Bazley's projection for a perturbed oscillator in three dimensions

(a) A particle in three dimensions has H = −∇² + V with V = V₀ + P, V₀ = r²/4 and P = r⁴/5 (ħ²/2m = 1). E₀ is its lowest energy with angular momentum ℓ = 1. Bound E₀ from below using only matrix elements of 1/P.
(b) As in (a), with V₀ = r².
(c) As in (a), with V₀ = 4r².

Bounds are rounded outwards (lower ones down, upper ones up). Gaps and percentages come from the rounded numbers as printed.

(a) Writing ψ = rYf(r), with Y a spherical harmonic, makes f a radial function in 5 dimensions, with ∇²f = f″ + 4f′/r and weight r⁴.

With V₀ alone the levels are eₙ = (1/2)(4n + 5), so E₀ ≥ 5/2. As P > 0, Cauchy–Schwarz gives P ≥ Σ|φᵢ⟩(M⁻¹)ᵢⱼ⟨φⱼ| over the first few eigenfunctions, with Mᵢⱼ = (φᵢ, φⱼ/P). This leaves all other levels unmoved. Here 1/P = 5/r⁴. In units of ‖φ₀‖², integrals are averages over e^(−r²/2), with ⟨rⁿ⁺²⟩/⟨rⁿ⟩ = n + 5.

Start with φ₀ = e^(−r²/4):
  M₀₀ = ⟨5/r⁴⟩ = 5/3
The lowest level moves to 5/2 + 3/5 = 31/10, which is under e₁ = 9/2 and so bounds E₀.

Add φ₁ = (1 − r²/5)e^(−r²/4), of energy 9/2 and squared norm 2/5:
  M₀₁ = ⟨5/r⁴ − 1/r²⟩ = 5/3 − 1/3 = 4/3
  M₁₁ = ⟨5/r⁴ − 2/r² + 1/5⟩ = 5/3 − 2/3 + 1/5 = 6/5
On this span the operator is diag(e) + M⁻¹diag(‖φ‖²) = [[79/10, −12/5], [−6, 15/2]]. Its characteristic equation 20E² − 308E + 897 = 0 has no root below 3.9, which is under e₂ = 13/2 and so bounds E₀.

Add φ₂ = (1 − 2r²/5 + r⁴/35)e^(−r²/4), of energy 13/2 and squared norm 8/35:
  M₀₂ = ⟨5/r⁴ − 2/r² + 1/7⟩ = 5/3 − 2/3 + 1/7 = 8/7
  M₁₂ = ⟨5/r⁴ − 3/r² + 19/35 − r²/35⟩ = 5/3 − 1 + 19/35 − 1/7 = 16/15
  M₂₂ = ⟨5/r⁴ − 4/r² + 38/35 − 4r²/35 + r⁴/245⟩ = 5/3 − 4/3 + 38/35 − 4/7 + 1/7 = 104/105
On this span the operator is diag(e) + M⁻¹diag(‖φ‖²) = [[19/2, −28/5, 8/5], [−14, 47/2, −8], [7, −14, 27/2]]. Its characteristic equation 40E³ − 1860E² + 18686E − 50219 = 0 has no root below 4.53, which is under e₃ = 17/2 and so bounds E₀.

Upper bound. Take f = (1 + r²/2)φ with φ = e^(−3r²/4). Averaging over the normalized φ², ⟨rⁿ⁺²⟩/⟨rⁿ⟩ = (n + 5)/3, so ⟨r²⟩ = 5/3, ⟨r⁴⟩ = 35/9, ⟨r⁶⟩ = 35/3 and ⟨r⁸⟩ = 385/9. Then
  norm = ⟨r⁴/4 + r² + 1⟩ = 35/36 + 5/3 + 1 = 131/36
  kinetic = ⟨9r⁶/16 + 3r⁴/4 + r²/4⟩ = 105/16 + 35/12 + 5/12 = 475/48
  potential = ⟨r⁸/20 + 21r⁶/80 + 9r⁴/20 + r²/4⟩ = 77/36 + 49/16 + 7/4 + 5/12 = 1061/144
and E₀ ≤ (475/48 + 1061/144)/(131/36) = 1243/262 < 4.745.

So 4.530 ≤ E₀ ≤ 4.745, a gap of 9.7% of the shift that P causes (2.21). Numerically (uncertified) E₀ ≈ 4.7075. On the same scale the lower bounds 2.500, 3.100, 3.900 and 4.530 miss it by 100%, 73%, 37% and 8.0%, and the upper by 1.7%.

(b) With V₀ alone the levels are eₙ = 4n + 5, so E₀ ≥ 5. Here 1/P = 5/r⁴. In units of ‖φ₀‖², integrals are averages over e^(−r²), with ⟨rⁿ⁺²⟩/⟨rⁿ⟩ = (n + 5)/2.

Start with φ₀ = e^(−r²/2):
  M₀₀ = ⟨5/r⁴⟩ = 20/3
The lowest level moves to 5 + 3/20 = 103/20, which is under e₁ = 9 and so bounds E₀.

Add φ₁ = (1 − 2r²/5)e^(−r²/2), of energy 9 and squared norm 2/5:
  M₀₁ = ⟨5/r⁴ − 2/r²⟩ = 20/3 − 4/3 = 16/3
  M₁₁ = ⟨5/r⁴ − 4/r² + 4/5⟩ = 20/3 − 8/3 + 4/5 = 24/5
On this span the operator is diag(e) + M⁻¹diag(‖φ‖²) = [[127/20, −3/5], [−3/2, 39/4]]. Its characteristic equation 80E² − 1288E + 4881 = 0 has no root below 6.103, which is under e₂ = 13 and so bounds E₀.

Add φ₂ = (1 − 4r²/5 + 4r⁴/35)e^(−r²/2), of energy 13 and squared norm 8/35:
  M₀₂ = ⟨5/r⁴ − 4/r² + 4/7⟩ = 20/3 − 8/3 + 4/7 = 32/7
  M₁₂ = ⟨5/r⁴ − 6/r² + 76/35 − 8r²/35⟩ = 20/3 − 4 + 76/35 − 4/7 = 64/15
  M₂₂ = ⟨5/r⁴ − 8/r² + 152/35 − 32r²/35 + 16r⁴/245⟩ = 20/3 − 16/3 + 152/35 − 16/7 + 4/7 = 416/105
On this span the operator is diag(e) + M⁻¹diag(‖φ‖²) = [[27/4, −7/5, 2/5], [−7/2, 55/4, −2], [7/4, −7/2, 59/4]]. Its characteristic equation 320E³ − 11280E² + 122428E − 399883 = 0 has no root below 6.108, which is under e₃ = 17 and so bounds E₀.

Upper bound. Take f = (1 + r²/4)φ with φ = e^(−7r²/8). Averaging over the normalized φ², ⟨rⁿ⁺²⟩/⟨rⁿ⟩ = 2(n + 5)/7, so ⟨r²⟩ = 10/7, ⟨r⁴⟩ = 20/7, ⟨r⁶⟩ = 360/49 and ⟨r⁸⟩ = 7920/343. Then
  norm = ⟨r⁴/16 + r²/2 + 1⟩ = 5/28 + 5/7 + 1 = 53/28
  kinetic = ⟨49r⁶/256 + 35r⁴/32 + 25r²/16⟩ = 45/32 + 25/8 + 125/56 = 1515/224
  potential = ⟨r⁸/80 + 13r⁶/80 + 7r⁴/10 + r²⟩ = 99/343 + 117/98 + 2 + 10/7 = 3369/686
and E₀ ≤ (1515/224 + 3369/686)/(53/28) < 6.1677.

So 6.1080 ≤ E₀ ≤ 6.1677, a gap of 5.1% of the shift that P causes (1.17). Numerically (uncertified) E₀ ≈ 6.16507. On the same scale the lower bounds 5.0000, 5.1500, 6.1030 and 6.1080 miss it by 100%, 87%, 5.3% and 4.9%, and the upper by 0.22%.

(c) With V₀ alone the levels are eₙ = 2(4n + 5), so E₀ ≥ 10. Here 1/P = 5/r⁴. In units of ‖φ₀‖², integrals are averages over e^(−2r²), with ⟨rⁿ⁺²⟩/⟨rⁿ⟩ = (n + 5)/4.

Start with φ₀ = e^(−r²):
  M₀₀ = ⟨5/r⁴⟩ = 80/3
The lowest level moves to 10 + 3/80 = 803/80, which is under e₁ = 18 and so bounds E₀.

Add φ₁ = (1 − 4r²/5)e^(−r²), of energy 18 and squared norm 2/5:
  M₀₁ = ⟨5/r⁴ − 4/r²⟩ = 80/3 − 16/3 = 64/3
  M₁₁ = ⟨5/r⁴ − 8/r² + 16/5⟩ = 80/3 − 32/3 + 16/5 = 96/5
On this span the operator is diag(e) + M⁻¹diag(‖φ‖²) = [[827/80, −3/20], [−3/8, 291/16]]. Its characteristic equation 1280E² − 36512E + 240585 = 0 has no root below 10.33, which is under e₂ = 26 and so bounds E₀.

Upper bound. Take f = φ = e^(−9r²/8). Averaging over the normalized φ², ⟨rⁿ⁺²⟩/⟨rⁿ⟩ = 2(n + 5)/9, so ⟨r²⟩ = 10/9 and ⟨r⁴⟩ = 140/81. Then
  norm = 1
  kinetic = ⟨81r²/16⟩ = 45/8
  potential = ⟨r⁴/5 + 4r²⟩ = 28/81 + 40/9 = 388/81
and E₀ ≤ (45/8 + 388/81) = 6749/648 < 10.416.

So 10.330 ≤ E₀ ≤ 10.416, a gap of 21% of the shift that P causes (0.403). Numerically (uncertified) E₀ ≈ 10.4029. On the same scale the lower bounds 10.000, 10.037 and 10.330 miss it by 100%, 91% and 18%, and the upper by 3.3%.